How strongly can an electron–hole liquid bind?

Electrons of charge −1 and mass 1 neutralize holes of charge 1 and mass 2, in three dimensions, with Coulomb forces, in Hartree units. Both are fermions, whose numbers of flavours (spins and valleys, electrons first) are (2, 4), (4, 4), (8, 4), (12, 1) or (12, 8). We bound e, the least energy per hole over all numbers of particles.

The ratios of lower to upper bounds come from the printed numbers, and are rounded up.

Freeze one species, and let the other, with ν flavours and density ρ, move among them. By the Lieb–Thirring inequality its kinetic energy is at least K∫ρ^(5/3), with K = 0.3(6π²/(1.456ν))^(2/3)/m, where the geometric mean mass m is 1 for electrons and 2 for holes. Each step is rounded to the safe side.

Baxter's inequality bounds the whole Coulomb energy by −pΣ1/Dᵢ, Dᵢ being a moving particle's distance to the nearest frozen one, and p = 3. Add and subtract μ for each moving particle. Minimizing over ρ, the well (p/r − μ)₊ around each frozen particle costs at most w/√μ, with w = (π²/2)(0.6/K)^(3/2)p³. So e ≥ −μ − w/√μ.

Flavours | (2, 4) | (4, 4) | (8, 4) | (12, 1) | (12, 8)
electrons move: K | 2.235 | 1.408 | 0.8869 | 0.6769 | 0.6769
w | 18.54 | 37.07 | 74.14 | 111.2 | 111.2
best μ | 4.41 | 7.00 | 11.1 | 14.6 | 14.6
e ≥ | −13.3 | −21.1 | −33.4 | −43.8 | −43.8
holes move: K | 0.7040 | 0.7040 | 0.7040 | 1.773 | 0.4434
w | 104.9 | 104.9 | 104.9 | 26.23 | 209.8
best μ | 14.0 | 14.0 | 14.0 | 5.56 | 22.2
e ≥ | −42.1 | −42.1 | −42.1 | −16.7 | −66.8

Thomas–Fermi theory keeps the screening. By Teller's theorem its molecules lie above their separate atoms. For an atom of charge z, any screened potential zχ(br)/r with χ(0) = 1 gives E ≥ −1.6π(0.6/K)^(3/2)z^(5/2)I/√b − z²bJ/2, with I = ∫χ^(5/2)dy/√y and J = ∫χ′²dy. The best b turns that into −cz^(7/3)/K.

χ(y) | I, a Beta function | J | c ≤
(1 − y)³, cut at 1 | B(1/2, 17/2) = 0.6169 | 9/5 | 2.329
(1 − y)⁸, cut at 1 | B(1/2, 21) = 0.3891 | 64/15 | 2.283
(1 + y)^(−1) | B(1/2, 2) = 1.3333 | 1/3 | 2.219
(1 + y)^(−2) | B(1/2, 9/2) = 0.8590 | 4/5 | 2.216

By the Lieb–Oxford inequality, exchange and correlation gain at most 1.64∫ρ^(4/3). A share x of the kinetic energy caps that at 1.64²/(4xK) for each moving particle. So e ≥ −a/(1 − x) − s/x, which at best is −(√a + √s)², with the atoms' a = 2.216/K and s = 0.6724/K. Finally, split H = (T₁ + θV) + (T₂ + (1 − θ)V) to use both kinetic energies. Bounds −A and −B go with the coupling's square, so e ≥ −θ²A − (1 − θ)²B, or −AB/(A + B) at best.

Flavours | (2, 4) | (4, 4) | (8, 4) | (12, 1) | (12, 8)
electrons move: a | 0.9915 | 1.574 | 2.499 | 3.274 | 3.274
s | 0.3009 | 0.4776 | 0.7582 | 0.9934 | 0.9934
e ≥ | −2.39 | −3.79 | −6.02 | −7.88 | −7.88
holes move: a | 3.148 | 3.148 | 3.148 | 1.250 | 4.998
s | 0.9552 | 0.9552 | 0.9552 | 0.3793 | 1.517
e ≥ | −7.58 | −7.58 | −7.58 | −3.01 | −12.1
electrons' θ, by Teller | 0.76 | 0.67 | 0.56 | 0.28 | 0.61
e ≥, both, by Baxter | −10.2 | −14.1 | −18.7 | −12.1 | −26.5
e ≥, both, by Teller | −1.82 | −2.53 | −3.36 | −2.18 | −4.78

From above, distant excitons with a spherical 1s orbital and the direction-averaged reduced mass 2/3 give e ≤ −0.3333. Fermi seas at hole density n give tn^(2/3) − un^(1/3), or −u²/(4t) at best.

Flavours | (2, 4) | (4, 4) | (8, 4) | (12, 1) | (12, 8)
t, kinetic | 3.776 | 2.714 | 2.044 | 3.149 | 1.440
u, exchange | 1.324 | 1.172 | 1.051 | 1.336 | 0.8717
e ≤, seas | −0.116 | −0.126 | −0.135 | −0.141 | −0.131
best lower/best upper | 5.47 | 7.60 | 10.1 | 6.55 | 14.4

So the matter is stable, and its binding is known to within a factor that runs from 5.47 to 14.4.